Two-sided bounds for a Dirac particle in a half-screened charge

In the continuum in three dimensions (ħ = c = 1, unit mass), the radial Dirac equations are G′ + κG/r = (1 + E − V)F and F′ − κF/r = (1 − E + V)G, with V = −0.15(1 + e^(−0.05r))/r. The less singular solution is taken at r = 0. Bound the lowest level above −1 for κ = −1 (1s1/2), κ = −2 (2p3/2) and κ = 1 (2p1/2). Errors are relative to the binding energy 1 − E.

Bounds are rounded outwards (lower ones down, upper ones up). Errors come from the printed numbers.

Eliminating F shows that Q = ∫[(G′ + κG/r)²/(1 + E − V) + (1 − E + V)G²] dr vanishes on an eigenfunction. Its denominator is positive for E > −1, as V ≤ 0. Completing the square with any guess y(r) for −F/G gives Q ≥ ∫(1 + y²)(L − E)G² dr, where L = V + (1 − y² + y′ − 2κy/r)/(1 + y²). So E ≥ inf L. Since Q falls as E rises, any G with Q < 0 at a trial energy under 1 puts a level below it (Talman's minimax). Averages are taken in G². From a simple start, and with coefficients from convex optimization, each step adds the term that does best and can be rounded and proved in interval arithmetic, with near ties going to the shorter formula. A few of the others, picked by rank, are compared with it, using unrounded and uncertified optima. The tables give L at a few radii, the lower bound's error, and the time to round and prove it. Errors are measured from the middle of a validated node count's interval.

Take κ = −1 (1s1/2). As V ≥ −0.3/r, E ≥ √(1 − 0.3²) ≥ 0.9539 (17%).
1. With y = 0.154, L = V + (0.976284 + 0.308/r)/1.023716 ≥ 0.9536, tightest at r = ∞.
2. Adding 1/(20 + r) removes 97% of the error. That gain would be 99% as large with e^(−0.05r) and 25% with r/√(0.25 + r²). With y = 0.142 + 0.25/(20 + r), y′ + 2y/r = 0.284/r + 0.25(40 + r)/(r(20 + r)²) and L ≥ 0.96041, tightest at r ≈ 3.1.
3. Adding e^(−0.1r) removes 97% of the error. That gain would be 99% as large with r e^(−0.05r) and 34% with r/(0.25 + r²). With y = 0.136 + 0.571/(20 + r) − 0.010948e^(−0.1r), y′ + 2y/r = 0.272/r + 0.571(40 + r)/(r(20 + r)²) + 0.0010948(r − 20)e^(−0.1r)/r and L ≥ 0.96061, tightest at r ≈ 2.2 and 7.8.
4. Adding r e^(−0.2r) removes 99% of the error. That gain would be 93% as large with e^(−0.2r) and 46% with r/(1 + r²). With y = 0.14052 + 0.37848/(20 + r) − 0.005908e^(−0.1r) + 0.00006565r e^(−0.2r), y′ + 2y/r = 0.28104/r + 0.37848(40 + r)/(r(20 + r)²) + 0.0005908(r − 20)e^(−0.1r)/r + 0.00001313(15 − r)e^(−0.2r) and L ≥ 0.960615917, tightest at r ≈ 2.8 and 8.7.
A node count gives 0.960615987 < E < 0.960615989.
step | L(0.7) | L(2.1) | L(4.3) | L(7.8) | L(10) | error | time
1 | 0.9623 | 0.9612 | 0.9606 | 0.9600 | 0.9597 | 18% | 20 ms
2 | 0.96186 | 0.96049 | 0.96046 | 0.96070 | 0.96083 | 0.52% | 0.1 s
3 | 0.9606740 | 0.9606102 | 0.9606132 | 0.9606102 | 0.9606146 | 0.015% | 0.2 s
4 | 0.960616015 | 0.960615927 | 0.960615940 | 0.960615931 | 0.960615963 | 0.00018% | 0.5 s
G = r e^(−0.31r) has ⟨V⟩ = −774969/8978000 ≈ −0.08631867 and ⟨0.31²/(1.960701 − V)⟩ ≈ 0.04701871, whose sum is below −0.039299, so E ≤ 0.960701 (0.22%). G = r^0.95 e^(−0.296r) has ⟨V⟩ ≈ −0.0868008188 and ⟨(0.05/r + 0.296)²/(1.9606165 − V)⟩ ≈ 0.0474173123, whose sum is below −0.0393835, so E ≤ 0.9606165 (0.0013%). The Schrödinger equation gives about 0.96165, rest mass included, which these bounds exclude even without the node count.

Take κ = −2 (2p3/2). As V ≥ −0.3/r, E ≥ √(1 − (0.3/2)²) ≥ 0.98868 (83%).
1. With y = 0.076, L = V + (0.994224 + 0.304/r)/1.005776 ≥ 0.98851, tightest at r = ∞.
2. Adding r/(50 + r) removes 99.9% of the error. That gain would be 99.5% as large with e^(−0.02r). With y = 0.07564 − 0.026265r/(50 + r), y′ + 4y/r = 0.30256/r − 0.05253(125 + 2r)/(50 + r)² and L ≥ 0.9937946, tightest at r ≈ 10 and 29.
3. Adding r e^(−0.1r) removes 67% of the error. That gain would be 92% as large with r/(100 + r²). With y = 0.07543 − 0.02591r/(50 + r) + 0.0000337r e^(−0.1r), y′ + 4y/r = 0.30172/r − 0.05182(125 + 2r)/(50 + r)² + 0.00000337(50 − r)e^(−0.1r) and L ≥ 0.99379647, tightest at r ≈ 8.0 and 23.
A node count gives 0.993797405 < E < 0.993797406.
step | L(4) | L(10) | L(17) | L(27) | L(40) | error | time
1 | 0.99588 | 0.99464 | 0.99370 | 0.99271 | 0.99181 | 85% | 20 ms
2 | 0.9938430 | 0.9937947 | 0.9937965 | 0.9937948 | 0.9938015 | 0.045% | 0.1 s
3 | 0.99379787 | 0.99379660 | 0.99379676 | 0.99379681 | 0.99380611 | 0.015% | 0.2 s
G = r² e^(−0.14r) has ⟨V⟩ ≈ −0.01594209 and ⟨0.14²/(1.993811 − V)⟩ ≈ 0.00975275, whose sum is below −0.006189, so E ≤ 0.993811 (0.22%). G = r^1.89 e^(−0.131r) has ⟨V⟩ ≈ −0.015769311 and ⟨(0.11/r + 0.131)²/(1.9938002 − V)⟩ ≈ 0.009569489, whose sum is below −0.0061998, so E ≤ 0.9938002 (0.045%).

Take κ = 1 (2p1/2).
1. With y = −2.6 + 2.6616r/(0.5 + r), y′ − 2y/r = 5.2/r − 5.3232(1 + 4r)/(1 + 2r)² and L ≥ 0.99243, tightest at r ≈ 9.6 and ∞.
2. Adding 1/(20 + r) removes 93% of the error. That gain would be 98% as large with r/(10 + r). With y = −3.17 + 3.2254r/(0.5 + r) + 0.754/(20 + r), y′ − 2y/r = 6.34/r − 6.4508(1 + 4r)/(1 + 2r)² − 0.754(40 + 3r)/(r(20 + r)²) and L ≥ 0.993508, tightest at r ≈ 5.8, 18 and 70.
3. Adding r/(4 + r²) removes 76% of the error. That gain would be 85% as large with r/√(0.25 + r²). With y = −3.575 + 3.6302r/(0.5 + r) + 0.761/(20 + r) + 0.1886r/(4 + r²), y′ − 2y/r = 7.15/r − 7.2604(1 + 4r)/(1 + 2r)² − 0.761(40 + 3r)/(r(20 + r)²) − 0.1886(4 + 3r²)/(4 + r²)² and L ≥ 0.993569, tightest at r ≈ 16.
A node count gives 0.99358826 < E < 0.99358827.
step | L(4) | L(9.5) | L(16) | L(26) | L(40) | error | time
1 | 1.00114 | 0.99244 | 0.99295 | 0.99342 | 0.99347 | 18% | 0.2 s
2 | 0.993842 | 0.993536 | 0.993510 | 0.993518 | 0.993526 | 1.3% | 0.3 s
3 | 0.993635 | 0.993582 | 0.993570 | 0.993586 | 0.993592 | 0.30% | 0.7 s
G = r² e^(−0.14r) has ⟨V⟩ ≈ −0.01594209 and ⟨(3/r − 0.14)²/(1.993625 − V)⟩ ≈ 0.00956636, whose sum is below −0.006375, so E ≤ 0.993625 (0.57%). G = r^1.81 e^(−0.13r) has ⟨V⟩ ≈ −0.016472895 and ⟨(2.81/r − 0.13)²/(1.9935899 − V)⟩ ≈ 0.010062779, whose sum is below −0.0064101, so E ≤ 0.9935899 (0.026%).

Without the node counts, the best bounds above put E(−2) − E(−1) between 0.0331799 and 0.0331843, and E(1) − E(−2) between −0.000232 and −0.000206, which fixes the sign of this spin–orbit splitting.